Choosing moments to bound the energy of the heptatrienyl anion in the Hubbard model

The neutral parent is C₇H₉, with the SMILES [CH2]C=CC=CC=C. Its seven carbons, numbered in that order, have one π orbital each, and the six bonds are 1–2–…–7. The Hamiltonian is H = −t Σ hᵢⱼ + U Σ nᵢ↑nᵢ↓, where hᵢⱼ = Σσ (c†ᵢσ cⱼσ + h.c.) hops along a bond. Here t = 1 and U = 4, so energies are in units of t.

E₀ is the lowest energy of this finite lattice model with eight π electrons. Which of 11 families of constraints raise a lower bound on it most cheaply?

Bounds are rounded outwards (lower ones down, upper ones up). Unless stated otherwise, gaps and percentages come from the printed numbers.

The Hückel levels are ±1.848, ±1.414, ±0.765 and 0, so eight free electrons close a shell below a gap of 0.765, at a total of −8.05. With the interaction, the best determinant found, which breaks spin symmetry with |n↑ − n↓| up to 0.85, gives E₀ ≤ 0.3393, and a Lanczos vector of spin 0 over 1225 determinants gives E₀ ≤ −0.7059. Their difference, 1.0452, serves as the correlation energy.

A ground state makes the matrix ⟨A†B⟩ positive semidefinite for A, B in any list of operators, and has ⟨A†(Σnᵢ − 8)⟩ = 0, so the least ⟨H⟩ under these conditions is a lower bound. The first list has 1, cᵢσ, nᵢ, nᵢ↑nᵢ↓, cᵢ↑cᵢ↓, the spins Sᵢ and their adjoints. Averaging over spin rotations and the symmetry (1↔7, 2↔6, 3↔5) leaves 89 unknown moments, and the bound is −4.0547. No state has the optimal moments found. They make atom 2 empty, single and double with probabilities p₀ = 0.000, p₁ = 1.000 and p₂ = 0.000, for which Cauchy–Schwarz limits √(⟨h₁₂⟩² + ⟨h₂₃⟩²) to √(8p₁)(√p₀ + √p₂) = 0.00, yet they have √(1.631² + 1.090²) = 1.96.

At atom 2 the equations of motion are
  [c₂↑, H] = −c₁↑ − c₃↑ + 4n₂↓c₂↑,
  [n₂↓c₂↑, H] = 4n₂↓c₂↑ − (n₂↓c₁↑ − S⁻₂c₁↓ + c†₁↓c₂↑c₂↓) − (n₂↓c₃↑ − S⁻₂c₃↓ + c†₃↓c₂↑c₂↓).
They suggest some of these 11 candidates, each taken together with adjoints, spin-rotated images and i ↔ j:
- Hubbard operators: nᵢ↓cᵢ↑ on the 7 atoms
- bond hops: c†ᵢσ cⱼσ′ on the 6 bonds
- bond pairs: cᵢσ cⱼσ′ on the 6 bonds
- spin-dressed electrons: Sᶻᵢcⱼ↑ + S⁻ᵢcⱼ↓ on the 6 bonds
- charge-dressed electrons: nᵢcⱼ↑ on the 6 bonds
- spin twists: Sᵢ×Sⱼ on the 6 bonds
- assisted hops: Σσ (nᵢ,−σ − ½)c†ᵢσ cⱼσ on the 6 bonds
- distant spin dressings: Sᶻᵢcₖ↑ + S⁻ᵢcₖ↓ on the 5 pairs i, k two bonds apart
- distant charge dressings: nᵢcₖ↑ on the 5 pairs i, k two bonds apart
- two-site density matrices: ρ ⪰ 0 on the 6 bonds
- four-site density matrices: ρ ⪰ 0 on the 4 connected sets of four

Each round tries every candidate left. The table gives the share of the remaining gap that it closes, and in brackets the moments that it adds. Of those that close at least 2% and a third of the round's largest share, the best per added moment is kept. A row ends when its family is kept. We stop after six rounds. Figures for sets whose bounds aren't printed use unrounded values.

candidate | round 1 | round 2 | round 3 | round 4 | round 5 | round 6
Hubbard operators | 79% (33) | 69% (24)
bond hops | 79% (84) | 65% (78) | 15% (78) | 3% (70) | 0% (34) | 1% (34)
bond pairs | 39% (39) | 34% (33) | 0% (33) | 0.1% (30) | 0% (14) | 0% (14)
spin-dressed electrons | 0% (70) | 46% (61) | 48% (91)
charge-dressed electrons | 42% (70) | 15% (61) | 12% (91) | 14% (133) | 12% (62) | 15% (86)
spin twists | 0% (9) | 23% (9) | 4% (9) | 0.2% (9) | 0% (4) | 1% (4)
assisted hops | 50% (143) | 29% (134) | 1% (131) | 0.1% (131) | 0% (52) | 0% (52)
distant spin dressings | 0% (54) | 11% (54) | 24% (71) | 29% (107) | 27% (61)
distant charge dressings | 0% (54) | 0% (54) | 5% (71) | 4% (117) | 7% (61) | 9% (74)
two-site density matrices | 51% (9)
four-site density matrices | 98% (1681) | 95% (1672) | 90% (1658) | 88% (1605)

round | added | moments | largest block | seconds for the kept set | E₀ ≥ | gap/correlation energy
1 | two-site density matrices | 98 | 8 | 0.08 | −2.3462 | 157%
2 | Hubbard operators | 122 | 8 | 0.08 | −1.2104 | 48%
3 | spin-dressed electrons | 213 | 14 | 0.1 | −0.9677 | 25%
4 | four-site density matrices | 1818 | 20 | 15 | −0.7371 | 3.0%
5 | distant spin dressings | 1879 | 20 | 16 | −0.7287 | 2.2%
6 | charge-dressed electrons | 1965 | 25 | 15 | −0.7253 | 1.9%

The spin-dressed electrons work together with the two-site density matrices: they raise the bound by under 0.001 in round 1, but by 0.751 in round 2. Once the Hubbard operators are in, the gain from bond hops falls from 1.070 to 0.076. Leaving one family out of the final set multiplies its gap by 1.00 (two-site density matrices), 1.60 (Hubbard operators), 1.91 (spin-dressed electrons), 6.6 (four-site density matrices), 1.41 (distant spin dressings) and 1.18 (charge-dressed electrons).

Here are some uncertified moments of the optima found, beside the symmetry-averaged trial state's. Some spin correlations are left out.

moment | round 1 | round 2 | round 6 | trial state
⟨n₁⟩ | 1.217 | 1.088 | 1.110 | 1.109
⟨n₂⟩ | 1.106 | 1.133 | 1.106 | 1.103
⟨n₃⟩ | 1.118 | 1.191 | 1.208 | 1.213
⟨n₄⟩ | 1.119 | 1.175 | 1.151 | 1.149
⟨n₁↑n₁↓⟩ | 0.249 | 0.130 | 0.159 | 0.159
⟨n₂↑n₂↓⟩ | 0.182 | 0.211 | 0.189 | 0.188
⟨n₃↑n₃↓⟩ | 0.168 | 0.249 | 0.269 | 0.273
⟨n₄↑n₄↓⟩ | 0.163 | 0.228 | 0.232 | 0.231
⟨h₁₂⟩ | 1.291 | 1.231 | 1.247 | 1.267
⟨h₂₃⟩ | 1.358 | 1.103 | 0.925 | 0.912
⟨h₃₄⟩ | 1.245 | 1.087 | 1.121 | 1.115
⟨S₁·S₂⟩ | – | – | −0.427 | −0.438
⟨S₂·S₃⟩ | – | – | −0.178 | −0.168
⟨S₃·S₄⟩ | – | – | −0.253 | −0.248

The mean occupations per one-electron orbital, each rounded on its own, are:

level | round 1 | round 2 | round 6 | trial state
−1.848 | 1.986 | 1.901 | 1.863 | 1.871
−1.414 | 1.997 | 1.959 | 1.846 | 1.841
−0.765 | 1.936 | 1.842 | 1.810 | 1.800
0.000 | 1.912 | 1.456 | 1.768 | 1.786
0.765 | 0.077 | 0.587 | 0.344 | 0.327
1.414 | 0.091 | 0.165 | 0.213 | 0.215
1.848 | 0.00009 | 0.090 | 0.156 | 0.160

With the multipliers checked in interval arithmetic, the families kept give −0.7253 ≤ E₀ ≤ −0.7059. For other values of U, here is the bracket with the first list and Hubbard operators, and the share of it that one more family closes.

U | 1 | 2 | 8 | 16
E₀ ≤ | −5.879 | −3.956 | 4.482 | 13.272
E₀ ≥ | −5.980 | −4.271 | 3.397 | 11.968
bond hops | 14% | 22% | 9% | 3%
bond pairs | 0% | 0% | 0% | 0%
spin-dressed electrons | 60% | 61% | 61% | 62%
charge-dressed electrons | 33% | 30% | 38% | 51%
spin twists | 0% | 0% | 0% | 0%
assisted hops | 0.1% | 6% | 42% | 69%
distant spin dressings | 51% | 46% | 31% | 27%
distant charge dressings | 23% | 16% | 9% | 9%
two-site density matrices | 6% | 13% | 51% | 72%
four-site density matrices | 87% | 90% | 96% | 98%